Mean inverse distances in the exact ground state of masses 3, 1 and ∞ and charges −3/4, −1 and 10

In the 3D continuum (ħ = 1), three particles with masses 3, 1 and ∞ and charges −3/4, −1 and 10 have
H = p₁²/6 + p₂²/2 + 3/(4r₁₂) − 15/(2r₁₃) − 10/r₂₃.
E is the bottom of the spectrum, with particle 3 fixed. Bound ⟨1/r₁₂⟩ and ⟨1/r₂₃⟩ in the ground state.

Final and intermediate bounds are rounded outwards (lower ones down, upper ones up), with their coefficients rounded in the safe direction. Percentages come from the printed numbers.

1. A trial state. Any state's mean energy bounds E from above. Put r₁₂ = x + y, r₁₃ = x + z, r₂₃ = y + z, with volume r₁₂r₁₃r₂₃ dx dy dz. For the weight exp(−αx − βy − γz), let Π = αβγ. In units of 1/Π³, the overlap (the integral of 1) is 2(α + β + γ)(αβ + αγ + βγ) − 4Π, and the integral of 1/r₁₂ is 2α²β² + (α + β + γ)Π. By parts, ψ = e^(−F) has ⟨p²⟩ = ⟨∇²F⟩/2. Take ψ = exp(−7r₁₃/2 − 3r₂₃/2).
ψ² has (α, β, γ) = (7, 3, 10), Π = 210 and overlap 2·20·121 − 4·210 = 4000. 1/r₁₂ gives 2·21² + 4200 = 5082, 1/r₁₃ gives 2·70² + 4200 = 14000 and 1/r₂₃ gives 2·30² + 4200 = 6000.
Then p₁² gives (7/2)·14000 = 49000 and p₂² gives (3/2)·6000 = 9000. The kinetic energy is (1/6)·49000 + (1/2)·9000 = 38000/3 and the net attraction is −(3/4)·5082 + (15/2)·14000 + 10·6000 = 322377/2.
Multiplying the exponents by λ gives ⟨H⟩ ≤ 3.166667λ² − 40.29712λ. At λ ≈ 6.363, E ≤ −40.29712²/(4·3.166667) ≤ −128.199. That's below the threshold −675/8, so a ground state exists.

2. Bazley's bound. Without 3/(4r₁₂) the ground state is exp(−45r₁₃/2 − 10r₂₃), at −675/8 − 50 = −1075/8, and the next level is 75/2 higher. The bare ground state has ⟨r₁₂⟩ = 3/45 + 3/20 − (3·(45/2)² + 7·(45/2)·10 + 3·10²)/(2·(65/2)³) ≤ 0.1673, so by Cauchy–Schwarz 3/(4r₁₂) is at least (3/4)/0.1673 times its projector. That lifts this one state and leaves the next level where it is.
E ≥ −1075/8 + min((3/4)/0.1673, 75/2) ≥ −129.893.

3. Varying the repulsion. The ground state is a trial state for H + s/r₁₂, so a lower bound L on that gives s⟨1/r₁₂⟩ ≥ L + 128.199.
s = −0.75: L = −1075/8 = −134.375, so ⟨1/r₁₂⟩ ≤ 8.24.
s = −0.375: L = −1075/8 + min((3/8)/0.1673, 75/2) ≥ −132.134, so ⟨1/r₁₂⟩ ≤ 10.5.
s = 2.75: L = −1075/8 + min(3.5/0.1673, 75/2) ≥ −113.455, so ⟨1/r₁₂⟩ ≥ 5.36.
s = 5.45: L = −1075/8 + min(6.2/0.1673, 75/2) ≥ −97.316, so ⟨1/r₁₂⟩ ≥ 5.66.
s = 8.55: L = −1075/8 + min(9.3/0.1673, 75/2) = −96.875, so ⟨1/r₁₂⟩ ≥ 3.66.

4. Varying particle 2's attraction. The same works for H + s/r₂₃. For 1s exponents a and b, ⟨r₁₂⟩ = 3/(2a) + 3/(2b) − (3a² + 7ab + 3b²)/(2(a + b)³).
s = −4: the exponent becomes 14 and ⟨r₁₂⟩ ≤ 0.1295; L = −675/8 − 14²/2 + min((3/4)/0.1295, 63.28125) ≥ −176.584, so ⟨1/r₂₃⟩ ≤ 12.1.
s = −2: the exponent becomes 12 and ⟨r₁₂⟩ ≤ 0.1450; L = −675/8 − 12²/2 + min((3/4)/0.1450, 54) ≥ −151.203, so ⟨1/r₂₃⟩ ≤ 11.6.
s = 2: the exponent becomes 8 and ⟨r₁₂⟩ ≤ 0.2019; L = −675/8 − 8²/2 + min((3/4)/0.2019, 24) ≥ −112.661, so ⟨1/r₂₃⟩ ≥ 7.76.
s = 4: the exponent becomes 6 and ⟨r₁₂⟩ ≤ 0.2612; L = −675/8 − 6²/2 + min((3/4)/0.2612, 13.5) ≥ −99.504, so ⟨1/r₂₃⟩ ≥ 7.17.

5. The virial theorem. The kinetic energy is T = −E ≥ 128.199, and dilating the bare bound −1075/8 limits the attraction to 2√((1075/8)T). The repulsion is the attraction less 2T, and that limit falls for T > 1075/32, so ⟨1/r₁₂⟩ ≤ 2(√((1075/8)·128.199) − 128.199)/(3/4) ≤ 8.14.

Result: 5.66 ≤ ⟨1/r₁₂⟩ ≤ 8.14 and 7.76 ≤ ⟨1/r₂₃⟩ ≤ 11.6. The trial state has 8.08 and 9.54, and the widths are 30.7% and 40.3% of those, against 1.3% for the energy. A large basis gives 7.98 and 9.51 (uncertified).

Second case. Three particles with masses 3, 1 and ∞ and charges −3/2, −1 and 10 have
H = p₁²/6 + p₂²/2 + 3/(2r₁₂) − 15/r₁₃ − 10/r₂₃.

1. A trial state. Take ψ = exp(−5r₁₃/2 − r₂₃/2).
ψ² has (α, β, γ) = (5, 1, 6), Π = 30 and overlap 2·12·41 − 4·30 = 864. 1/r₁₂ gives 2·5² + 360 = 410, 1/r₁₃ gives 2·30² + 360 = 2160 and 1/r₂₃ gives 2·6² + 360 = 432.
Then p₁² gives (5/2)·2160 = 5400 and p₂² gives (1/2)·432 = 216. The kinetic energy is (1/6)·5400 + (1/2)·216 = 1008 and the net attraction is −(3/2)·410 + 15·2160 + 10·432 = 36105.
Multiplying the exponents by λ gives ⟨H⟩ ≤ 1.16667λ² − 41.7881λ. At λ ≈ 17.91, E ≤ −41.7881²/(4·1.16667) ≤ −374.19. That's below the threshold −675/2, so a ground state exists.

2. Bazley's bound. Without 3/(2r₁₂) the ground state is exp(−45r₁₃ − 10r₂₃), at −675/2 − 50 = −775/2, and the next level is 75/2 higher. The bare ground state has ⟨r₁₂⟩ = 3/90 + 3/20 − (3·45² + 7·45·10 + 3·10²)/(2·55³) ≤ 0.1548, so by Cauchy–Schwarz 3/(2r₁₂) is at least (3/2)/0.1548 times its projector.
E ≥ −775/2 + min((3/2)/0.1548, 75/2) = −97475/258 ≥ −377.82.

3. Varying the repulsion. The ground state is a trial state for H + s/r₁₂, so a lower bound L on that gives s⟨1/r₁₂⟩ ≥ L + 374.19.
s = −1.5: L = −775/2 = −387.5, so ⟨1/r₁₂⟩ ≤ 8.88.
s = −0.75: L = −775/2 + min((3/4)/0.1548, 75/2) ≥ −382.66, so ⟨1/r₁₂⟩ ≤ 11.3.
s = 2.1: L = −775/2 + min(3.6/0.1548, 75/2) ≥ −364.25, so ⟨1/r₁₂⟩ ≥ 4.73.
s = 4.3: L = −775/2 + min(5.8/0.1548, 75/2) ≥ −350.04, so ⟨1/r₁₂⟩ ≥ 5.61.
s = 7.2: L = −775/2 + min(8.7/0.1548, 75/2) = −350, so ⟨1/r₁₂⟩ ≥ 3.35.

4. Varying particle 2's attraction. The same works for H + s/r₂₃.
s = −5: the exponent becomes 15 and ⟨r₁₂⟩ ≤ 0.1068; L = −675/2 − 15²/2 + min((3/2)/0.1068, 84.375) ≥ −435.96, so ⟨1/r₂₃⟩ ≤ 12.4.
s = −3: the exponent becomes 13 and ⟨r₁₂⟩ ≤ 0.1214; L = −675/2 − 13²/2 + min((3/2)/0.1214, 63.375) ≥ −409.65, so ⟨1/r₂₃⟩ ≤ 11.9.
s = 3: the exponent becomes 7 and ⟨r₁₂⟩ ≤ 0.2177; L = −675/2 − 7²/2 + min((3/2)/0.2177, 18.375) ≥ −355.11, so ⟨1/r₂₃⟩ ≥ 6.36.
s = 5: the exponent becomes 5 and ⟨r₁₂⟩ ≤ 0.3025; L = −675/2 − 5²/2 + min((3/2)/0.3025, 9.375) ≥ −345.05, so ⟨1/r₂₃⟩ ≥ 5.82.

5. The virial theorem. The kinetic energy is T = −E ≥ 374.19, and dilating the bare bound −775/2 limits the attraction to 2√((775/2)T). The repulsion is the attraction less 2T, and that limit falls for T > 775/8, so ⟨1/r₁₂⟩ ≤ 2(√((775/2)·374.19) − 374.19)/(3/2) ≤ 8.80.

Result: 5.61 ≤ ⟨1/r₁₂⟩ ≤ 8.80 and 6.36 ≤ ⟨1/r₂₃⟩ ≤ 11.9. The trial state has 8.50 and 8.96, and the widths are 37.5% and 61.8% of those, against 0.97% for the energy. A large basis gives 8.22 and 8.70 (uncertified).

Third case. Three particles with masses 3, 1 and ∞ and charges −2, −1 and 10 have
H = p₁²/6 + p₂²/2 + 2/r₁₂ − 20/r₁₃ − 10/r₂₃.

1. A trial state. Take ψ = exp(−7r₁₃/2 − r₂₃/2).
ψ² has (α, β, γ) = (7, 1, 8), Π = 56 and overlap 2·16·71 − 4·56 = 2048. 1/r₁₂ gives 2·7² + 896 = 994, 1/r₁₃ gives 2·56² + 896 = 7168 and 1/r₂₃ gives 2·8² + 896 = 1024.
Then p₁² gives (7/2)·7168 = 25088 and p₂² gives (1/2)·1024 = 512. The kinetic energy is (1/6)·25088 + (1/2)·512 = 13312/3 and the net attraction is −2·994 + 20·7168 + 10·1024 = 151612.
Multiplying the exponents by λ gives ⟨H⟩ ≤ 2.16667λ² − 74.0292λ. At λ ≈ 17.08, E ≤ −74.0292²/(4·2.16667) ≤ −632.34. That's below the threshold −600, so a ground state exists.

2. Bazley's bound. Without 2/r₁₂ the ground state is exp(−60r₁₃ − 10r₂₃), at −600 − 50 = −650, and the next level is 75/2 higher. The bare ground state has ⟨r₁₂⟩ = 3/120 + 3/20 − (3·60² + 7·60·10 + 3·10²)/(2·70³) ≤ 0.1527, so by Cauchy–Schwarz 2/r₁₂ is at least 2/0.1527 times its projector.
E ≥ −650 + min(2/0.1527, 75/2) ≥ −636.91.

3. Varying the repulsion. The ground state is a trial state for H + s/r₁₂, so a lower bound L on that gives s⟨1/r₁₂⟩ ≥ L + 632.34.
s = −2: L = −650, so ⟨1/r₁₂⟩ ≤ 8.83.
s = −1: L = −650 + min(1/0.1527, 75/2) ≥ −643.46, so ⟨1/r₁₂⟩ ≤ 11.2.
s = 1.9: L = −650 + min(3.9/0.1527, 75/2) ≥ −624.46, so ⟨1/r₁₂⟩ ≥ 4.14.
s = 3.7: L = −650 + min(5.7/0.1527, 75/2) ≥ −612.68, so ⟨1/r₁₂⟩ ≥ 5.31.
s = 6.6: L = −650 + min(8.6/0.1527, 75/2) = −612.5, so ⟨1/r₁₂⟩ ≥ 3.00.

4. Varying particle 2's attraction. The same works for H + s/r₂₃.
s = −6: the exponent becomes 16 and ⟨r₁₂⟩ ≤ 0.09792; L = −600 − 16²/2 + min(2/0.09792, 96) ≥ −707.58, so ⟨1/r₂₃⟩ ≤ 12.6.
s = −3: the exponent becomes 13 and ⟨r₁₂⟩ ≤ 0.1189; L = −600 − 13²/2 + min(2/0.1189, 63.375) ≥ −667.68, so ⟨1/r₂₃⟩ ≤ 11.8.
s = 3: the exponent becomes 7 and ⟨r₁₂⟩ ≤ 0.2162; L = −600 − 7²/2 + min(2/0.2162, 18.375) ≥ −615.25, so ⟨1/r₂₃⟩ ≥ 5.69.

5. The virial theorem. The kinetic energy is T = −E ≥ 632.34, and dilating the bare bound −650 limits the attraction to 2√(650T). The repulsion is the attraction less 2T, and that limit falls for T > 325/2, so ⟨1/r₁₂⟩ ≤ 2(√(650·632.34) − 632.34)/2 ≤ 8.77.

Result: 5.31 ≤ ⟨1/r₁₂⟩ ≤ 8.77 and 5.69 ≤ ⟨1/r₂₃⟩ ≤ 11.8. The trial state has 8.29 and 8.54, and the widths are 41.7% and 71.5% of those, against 0.72% for the energy. A large basis gives 7.90 and 8.15 (uncertified).